A moment hierarchy for spins 2 on a triakis icosahedron

All 32 sites have spin s = 2. H = Σ J Sᵢ·Sⱼ over 90 bonds:
J = 1 on the path 1–2–…–13, the path 14–15–…–18, 1–8, 1–29, 2–4, 2–5, 2–6, 2–7, 2–8, 2–26, 2–28, 2–29, 3–26, 4–6, 4–12, 4–13, 4–20, 4–21, 4–26, 4–27, 6–8, 6–9, 6–10, 6–11, 6–12, 6–13, 8–10, 8–14, 8–15, 8–29, 8–30, 10–12, 10–14, 10–15, 10–16, 10–17, 10–18, 12–17, 12–18, 12–19, 12–20, 12–21, 15–17, 15–22, 15–23, 15–29, 15–30, 15–31, 17–19, 17–20, 17–22, 17–23, 17–24, 19–20, 20–21, 20–23, 20–24, 20–25, 20–26, 20–27, 22–23, 23–24, 23–25, 23–26, 23–29, 23–31, 23–32, 25–26, 26–27, 26–28, 26–29, 26–32, 28–29, 29–30, 29–31, 29–32
It has 2.3×10²² states and 120 site symmetries. Enclose its ground-state energy E₀.

Bounds are rounded outwards (lower ones down, upper ones up). Gaps and percentages come from the printed bounds.

Luttinger–Tisza. As a matrix, J + diag(μ) ⪰ 0 for μ = 2 on {1,3,5,7,9,11,13,14,16,18,19,21,22,24,25,27,28,30,31,32} and 2.5 on {2,4,6,8,10,12,15,17,20,23,26,29}. Then H + ½Σ μSᵢ² is a sum of squares, and E₀ ≥ −½Σ μ s(s+1) = −½(20×2×6 + 12×2.5×6) ≥ −210.00. With s² instead, unentangled states have ⟨H⟩ ≥ −140.00.

Or split H into solvable pieces and their symmetry images, and add up the minima. S(A) sums the spins on the sites A:
  0.5 S₂·S(1,3,5,7,28) ≥ −0.5×2×(10 + 1) = −11 [12 images]
  0.25 S(1,2,8,29)² ≥ 0 [20 images]
Pairs in several pieces get their full J: 2×0.5 = 1 on 1–2, 2–4 (and pairs equivalent by symmetry). Subtract the squares' s(s+1) terms, 20×6 = 120. So E₀ ≥ −12×11 − 120 = −252.

Matrix-product states of spin 20 keeping 10, 30, 100 and 300 multiplets (200 s) certify E₀ ≤ −154.63, −160.32, −163.76 and −165.50. From below, minimize ⟨H⟩ over moments that obey ⟨O†O⟩ ≥ 0 for O in a growing span of operators, and two commutator conditions that any ground state meets. Quadratics are Sᵢ·Sⱼ, Sᵢ×Sⱼ and the symmetric traceless tensors SᵢᵃSⱼᵇ (also with i = j). Gaps are relative to the best trial energy, −165.50:
  the identity and the 32 spins, which is Luttinger–Tisza with the best μ (12 moments, <0.1 s): E₀ ≥ −210.00, gap 27%
  + quadratics on the 90 bonds (171 moments, 0.3 s): E₀ ≥ −177.78, gap 7.4%
  + quadratics on 330 pairs within distance 2 (1026 moments, 6 s): E₀ ≥ −174.67, gap 5.5%
  + quadratics on all 496 pairs (1221 moments, 17 s): E₀ ≥ −174.56, gap 5.5%
  + ⟨[H, Sᵢ·Sⱼ×Sₖ]⟩ = 0 (1221 moments, 18 s): no gain at this precision
  + ⟨[O†, [H, O]]⟩ ≥ 0 (1221 moments, 38 s): E₀ ≥ −174.12, gap 5.2%
So −5.442 ≤ E₀/32 ≤ −5.171. Entanglement gains at least −140 + 165.5 = 25.5, and the enclosure's width, 8.62, is 34% of that.

The quadratics gain 35.44 in reaching −174.56. That bound falls to −182.77 (23% of the gain lost) without Sᵢ·Sⱼ, falls to −206.61 (90% of the gain lost) without Sᵢ×Sⱼ and barely changes without the tensors.

Uncertified mean ⟨Sᵢ·Sⱼ⟩ in the last relaxation (trial state in brackets), for 400 of the 496 pairs:
  distance 1: −3.28 (−3.28) on 60 pairs like 1–2, 0.75 (1.04) on 30 pairs like 2–4
  distance 2: 2.20 (3.11) on 60 pairs like 1–3, −0.82 (−2.07) on 60 pairs like 1–4, −0.82 (−1.73) on 60 pairs like 1–6, 3.11 (3.44) on 30 pairs like 1–7, 0.49 (1.71) on 30 pairs like 2–10
  distance 3: 1.31 (2.75) on 60 pairs like 1–11
  distance 4: 1.50 (2.84) on 10 pairs like 1–19
The pieces' gap of 52% arises as the trial state's unrounded correlations give 0.5 S₂·S(1,3,5,7,28) ≈ −8.2 against −11 and 0.25 S(1,2,8,29)² ≈ 2.6 against 0.

With ⟨H⟩ at most the trial energy, quadratics and commutators certify that in any ground state ⟨Sᵢ·Sⱼ⟩, averaged over the 30 pairs like 2–4, is in [−0.73, 2.19], which leaves its sign open. Likewise S(S+1) ≤ 684.4, so the total spin is at most 25.